Weighted clusters for the spin-1/2 Heisenberg model on the J₁–J₂ honeycomb lattice, J = (−1, 0.3)

Spins 1/2 sit on the infinite J₁–J₂ honeycomb lattice. Its 2D cell has two sites (A1, A2), and A2(−1,0) is A2 shifted by (−1,0) cells. Each cell's nine bonds form two symmetry classes:
class 1, J₁ = −1: A1–A2, A1–A2(−1,0), A1–A2(0,−1) (first neighbours, making a connected net)
class 2, J₂ = 0.3: A1–A1(1,0), A1–A1(0,1), A1–A1(1,−1), A2–A2(1,0), A2–A2(0,1), A2–A2(1,−1) (second neighbours, making separate nets)
H = Σ J Sᵢ·Sⱼ counts each bond once, with ħ = 1. Bound the ground-state energy per site, e.

Bounds are rounded outwards (lower ones down, upper ones up), and a tiny safety margin can shift even round values. Unless stated otherwise, gaps and percentages come from the printed numbers.

Let c₁, c₂ be the means of ⟨S·S⟩ over each class. Then e = −1.5 c₁ + 0.9 c₂. Adding angular momenta shows −c₁ ≥ −1/4 on a bond and 3c₂ ≥ −3/4 on a triangle (A1, A1(1,0), A1(1,−1)). Multiplying by 1.5 and 0.3 and summing gives e ≥ −0.6000.

Any state bounds e from above. These repeat a unit along the given cell vectors, perhaps with commuting or disjoint gates on top, so that interval arithmetic can evaluate them on the infinite lattice.
optimized unit | repeated by | e ≤
ten unentangled spins | (2,−3) (1,1) | −0.2165
six spins with 27 commuting gates exp(−iθSᶻSᶻ), one a bond, in local axes | (1,0) (1,−3) | −0.2384
one 16-site cluster | (3,−2) (1,2) | −0.2518
one 16-site cluster joined by three 4-site gates | (3,−2) (1,2) | −0.2594

For Anderson's cluster bound, spread one cell's total couplings, −3 for c₁ and 1.8 for c₂, over the matching terms in a cluster, to make an operator W. Averaged over its symmetry copies, ⟨W⟩ = 2e in the ground state, so e ≥ λ/2 for its lowest eigenvalue λ. The weights can be tuned, and other terms added with weights that cancel over equivalent places, since neither changes that average. These are six of 50 clusters tried with tuned weights, each the best trade-off of bound and simplicity in its size range, except II, picked as a weaker contrast:
I, a triangle with two of its 14 neighbours: A1, A2, A1(1,0), A1(0,1), A1(1,−1)
II, a class-2 triangle with three of its 15 neighbours: A1, A1(1,0), A1(1,−1), A2, A2(0,−1), A2(1,−1)
III, a class-2 bond with six of its 13 neighbours: A1, A1(1,0), A1(0,1), A1(1,−1), A2(0,−1), A2(1,−1), A1(0,−1), A1(2,−1)
IV, A1 with its nine neighbours and one further site: A1, A2, A2(−1,0), A2(0,−1), A1(−1,0), A1(0,−1), A2(−1,−1), A1(1,−1), A1(−1,1), A1(1,0), A1(0,1)
V, A1 with its nine neighbours and three further sites: A1, A2, A2(−1,0), A2(0,−1), A2(1,−1), A2(−1,1), A2(−1,−1), A1(1,0), A1(−1,0), A1(0,1), A1(0,−1), A1(1,−1), A1(−1,1)
VI, a class-1 bond with its twelve neighbours and two further sites: A1, A2, A1(1,0), A1(0,1), A2(−1,0), A2(0,−1), A1(1,1), A2(−1,−1), A1(1,−1), A1(−1,1), A2(1,−1), A2(−1,1), A1(−1,0), A1(0,−1), A2(1,0), A2(0,1)

The table has certified lower bounds on e, with the number of free weights in brackets. The gap is from a row's best bound to the best trial state's energy, relative to that energy's magnitude, 0.2594.
cluster | sites | bonds by class | equal weights | tuned weights | added pair terms | added four-site terms | gap | seconds
I | 5 | 3+5 | −0.4106 | −0.3337 (3) | none free | −0.3318 (4) | 28% | <0.1
II | 6 | 6+6 | −0.4001 | none free | none free | none free | 54% | <0.1
III | 8 | 6+10 | −0.3580 | −0.3192 (7) | −0.3185 (10) | −0.3130 (54) | 21% | 0.3
IV | 11 | 11+17 | −0.3627 | −0.3044 (14) | −0.3019 (24) | not run | 16% | 0.7
V | 13 | 15+21 | −0.3224 | −0.3000 (6) | −0.2963 (10) | −0.2893 (157)* | 12% | 45
VI | 16 | 19+28 | −0.3199 | −0.2932 (12) | −0.2901 (26) | not run | 12% | 33
A * marks a search that stopped early. On V, tuned weights close 36% of the gap from −0.3224, added pair terms 5.9% and added four-site terms 11%. The 5 sites of I beat the 6 of II by 0.0683.

Number the sites of VI from 1 to 16. Each row's terms share its weight evenly.
for | terms | equal weight | mean in a ground state of that W | tuned weight
c₁ | 1–2 | −3/19 | −0.083 | −0.524
c₁ | 1–5, 1–6, 2–3, 2–4 | −12/19 | 0.176 | −1.428
c₁ | 3–11, 4–12, 5–10, 6–9 | −12/19 | 0.068 | −0.466
c₁ | 3–15, 4–16, 5–13, 6–14 | −12/19 | −0.013 | −0.501
c₁ | 7–15, 7–16, 8–13, 8–14 | −12/19 | 0.148 | −0.044
c₁ | 9–11, 10–12 | −6/19 | 0.125 | −0.037
c₂ | 1–3, 1–4, 2–5, 2–6 | 9/35 | −0.308 | 0.595
c₂ | 1–9, 1–10, 2–11, 2–12 | 9/35 | 0.070 | 0.345
c₂ | 1–13, 1–14, 2–15, 2–16 | 9/35 | −0.197 | 0.344
c₂ | 3–4, 5–6 | 9/70 | 0.120 | 0.2
c₂ | 3–7, 4–7, 5–8, 6–8 | 9/35 | −0.332 | 0.074
c₂ | 3–9, 4–10, 5–12, 6–11 | 9/35 | −0.228 | 0.084
c₂ | 9–14, 10–13, 11–15, 12–16 | 9/35 | −0.492 | 0.15
c₂ | 13–14, 15–16 | 9/70 | −0.059 | 0.008
Equal weights let c₂ be −0.492 on 9–14 but 0.120 on the equivalent 3–4. Tuning gives these two terms the weights 0.038 and 0.10, and both means become −0.158 in a mixture of the tuned W's lowest states. For total Sᶻ = 0, 1, 2, 3, 4, W's lowest levels are −0.5865, −0.5863, −0.5857, −0.5857, −0.5790, and no other sector goes below the least of them. With these rounded weights, interval Cholesky factorization proves W ≥ −0.5866, so e ≥ −0.2933. The table's −0.2932 comes from a separate certificate, with the weights tuned to seven decimals.

That optimum still tells apart operators that the lattice makes equivalent. Added terms equalize the sets (a), (b) and (c) in turn, each the best of up to four tried, using nine of the 14 further free weights.
set | added terms | mean just before its turn | weight
(a) | S·S on 1–8, 2–7 | −0.108 | 0.055
(a) | S·S on 1–11, 1–12, 2–9, 2–10 | −0.248 | 0.044
(a) | S·S on 3–6, 4–5 | −0.269 | −0.052
(a) | S·S on 3–16, 4–15, 5–14, 6–13 | −0.345 | −0.047
(b) | S·S on 1–15, 1–16, 2–13, 2–14 | −0.035 | −0.013
(b) | S·S on 3–5, 4–6 | −0.049 | −0.03
(b) | S·S on 3–12, 4–11, 5–9, 6–10 | −0.022 | 0.003
(b) | S·S on 7–11, 7–12, 8–9, 8–10 | 0.029 | 0.025
(b) | S·S on 9–15, 10–16, 11–14, 12–13 | −0.015 | 0.015
(c) | S·S on 3–13, 4–14, 5–15, 6–16 | 0.072 | −0.012
(c) | S·S on 7–9, 7–10, 8–11, 8–12 | 0.114 | 0.013
(c) | S·S on 9–10, 11–12 | 0.089 | −0.001
The 14 earlier weights are now −0.539, −1.486, −0.449, −0.47, −0.02, −0.036, 0.587, 0.363, 0.383, 0.178, 0.03, 0.081, 0.152, 0.026. With this rounding, W ≥ −0.5808, so e ≥ −0.2904, a gain of 0.0029. With unrounded weights, the three steps bring 66.4%, 29.3% and 4.3% of the gain. The table's −0.2901 comes from a separate certificate, with all 26 free weights tuned to seven decimals.

The best lower bound is the table's entry for V with added four-site terms, whose certificate isn't printed. So −0.2893 ≤ e ≤ −0.2594, which is 0.0429 to 0.0728 below the unentangled state's −0.2165. Diagonalizing 20 sites with periods (4,−2) (1,2) gives an uncertified −0.2728.
uncertified mean | optimum of cluster V | best trial state | difference × coefficient in e
c₁ | 0.1013 | 0.1067 | −0.0081
c₂ | −0.1524 | −0.1104 | 0.0378
The last column adds up to 0.0297, which differs from cluster V's gap of 0.0299 owing to rounding.

Retuning cluster V, without added terms, at other values of J₂ gives these bounds, beside its uncertified means:
J₂ | e ≥ | c₁ | c₂
−0.3 | −0.6001 | 0.25 | 0.25
−0.1 | −0.4501 | 0.25 | 0.25
0.1 | −0.3001 | 0.25 | 0.25
0.5 | −0.4059 | 0.09 | −0.18
0.7 | −0.5185 | 0.08 | −0.19
1.1 | −0.7575 | 0.06 | −0.20
Used as a trial state at another J₂, the original ground state has energy e + (3c₂)(J₂ − 0.3), which can't be below that row's bound. Since e ≤ −0.2594, J₂ = 1.1 gives c₂ ≥ (−0.7575 + 0.2594)/2.4 ≥ −0.208 and J₂ = 0.1 gives c₂ ≤ (−0.3001 + 0.2594)/(−0.6) ≤ 0.068.